Ground-state bootstrap of a double well coupled to a harmonic mode

On the whole of ℝ², with ħ = 1, H = ½(p_x² + p_y²) + V and
  V = 0.5(x² − 1)² + x + 0.5y² + 3x²y².
Bound the ground energy E₀ on both sides.

Bounds, including derived ones, are rounded outwards (lower ones down, upper ones up). Widths and growth factors come from the printed numbers, and keep two significant digits.

Expanded, V = 0.5x⁴ + 3x²y² − x² + 0.5y² + x + 0.5. The ground state is invariant under y → −y. The partial derivatives of V are
  V_x = 2x³ + 6xy² − 2x + 1
  V_y = 6x²y + y
Stationarity, ⟨[H, O]⟩ = 0, gives
  O = xp_x: ⟨p_x²⟩ = 2⟨x⁴⟩ + 6⟨x²y²⟩ − 2⟨x²⟩ + ⟨x⟩
  O = yp_y: ⟨p_y²⟩ = 6⟨x²y²⟩ + ⟨y²⟩
  O = p_x: 2⟨x³⟩ + 6⟨xy²⟩ − 2⟨x⟩ + 1 = 0
So E₀ = ⟨ε⟩, with ε = 1.5x⁴ + 9x²y² − 2x² + y² + 1.5x + 0.5.

Every state has ⟨O†O⟩ ≥ 0, and the ground state also has ⟨O†[H, O]⟩ ≥ 0, as O cannot lower its energy. For O = ∂_x + W, with a polynomial W, these are ⟨P⟩ ≥ 0 and ⟨N⟩ ≥ 0, where
  P = xV_x + W² − W_x, N = ½V_xx − 2WV_x + 0.5|∇W|², and likewise in the other variables.

From below:
  O = ∂_x + 0.7 + 0.3x − 0.6x²: P₁ = 2.36x⁴ + 6x²y² − 0.36x³ − 2.75x² + 2.62x + 0.19
  O = ∂_y + 0.9y − 0.8xy: P₂ = 6.64x²y² − 1.44xy² + 1.81y² + 0.8x − 0.9
  ε − 0.5P₁ − 0.5P₂ = 0.32x⁴ + 2.68x²y² + 0.18x³ + 0.72xy² − 0.625x² + 0.095y² − 0.21x + 0.855
This equals 0.48 + Σ vᵀGv, where the positive pivots of G's Gaussian elimination show that it is a sum of squares:
  v = (x², x, 1), G = [0.32, 0.09, −0.33; 0.09, 0.035, −0.105; −0.33, −0.105, 0.375], pivots ≈ 0.32, 0.0097, 0.019
  v = (xy, y), G = [2.68, 0.36; 0.36, 0.095], pivots ≈ 2.7, 0.047
Hence E₀ ≥ 0.48.

From above:
  O = ∂_x + 3.5x: N₃ = −14x⁴ − 42x²y² + 17x² + 3y² − 7x + 5.125
  O = ∂_y + 2.8y: N₄ = −33.6x²y² + 3x² − 5.6y² + 4.42
  −ε − 0.13N₃ − 0.27N₄ + 0.26V_x = 0.32x⁴ + 5.532x²y² + 0.52x³ + 1.56xy² − 1.02x² + 0.122y² − 1.11x − 2.09965
This equals −3.5 + Σ vᵀGv:
  v = (x², x, 1), G = [0.32, 0.26, −0.64; 0.26, 0.26, −0.555; −0.64, −0.555, 1.40035], pivots ≈ 0.32, 0.049, 0.095
  v = (xy, y), G = [5.532, 0.78; 0.78, 0.122], pivots ≈ 5.5, 0.012
Hence E₀ ≤ 3.5.

Give weight 1 to x and y and weight 2 to each momentum. Both conditions, for all O up to a total weight, and stationarity, for products of two such O, form a semidefinite program in the moments. Its least and greatest ⟨H⟩ bound E₀, and its duals are checked exactly. The width between the bounds is relative to the zero-point energy, E₀ − min V ≈ 2.30.

constraints | free moments | lower | upper | width | seconds
⟨V⟩ with position moments only | 8 | −1.1035 | none | — | 0.04
weight 2, without ⟨O†[H, O]⟩ ≥ 0 | 7 | 0.55 | none | — | 0.04
weight 2 (8 operators) | 10 | 0.55 | 2.95 | 1.0 | 0.07
weight 3 (16 operators) | 20 | 1.173 | 1.31 | 0.060 | 0.1
weight 4 (30 operators) | 30 | 1.19734 | 1.2023 | 0.0022 | 0.3
weight 5 (50 operators) | 48 | 1.19756670 | 1.197584 | 7.5×10⁻⁶ | 1
weight 6 (80 operators) | 65 | 1.19756755 | 1.19756765 | 4.3×10⁻⁸ | 5

Trial states give E₀ ≤ 1.258 (Hartree product) and E₀ ≤ 1.19756757 (44 oscillator states a variable). The bootstrap's upper bound passes the first at weight 4.

With constraints left out at weight 4, each bound's distance from the opposite end of the best interval, [1.19756755, 1.19756757], grows by the factor in brackets:

restriction | lower | upper
no product of two momenta | 1.19673 (×3.7) | 1.2048 (×1.5)
no O above weight 2 mixes variables | 1.150 (×210) | 1.39 (×41)
⟨O†[H, O]⟩ ≥ 0 only to weight 3, stationarity kept | 1.184 (×60) | 1.294 (×20)
no O of weight 4 acts on x | 1.186 (×51) | 1.285 (×18)
no O of weight 4 acts on y | 1.1906 (×31) | 1.264 (×14)

The same constraints bound other means. The further columns are uncertified.

mean of | certified at weight 4 | a loose optimum at weight 2, without ⟨O†[H, O]⟩ ≥ 0 | Hartree product state
x | [−0.5980, −0.5904] | −0.14 | −0.58
x² | [0.6774, 0.6821] | 1.07 | 0.65
y² | [0.2551, 0.2586] | 0.47 | 0.23
x²y² | [0.1309, 0.1327] | 0.0091 | 0.15
x⁴ | [1.0002, 1.0085] | 1.23 | 0.92
p_x² | [0.8415, 0.8512] | 0.24 | 0.84

The covariance of x² and y² is in [−0.0455, −0.0401], so they are anticorrelated. The variance of y is at least 0.255, so the dipole sum rule makes its polarizability at least 4 × 0.255² ≥ 0.260. The harmonic approximation min V + ½Σω, with min V ≈ −1.103 and ω ≈ 2.55, 3.09, gives 1.717, which is provably too high.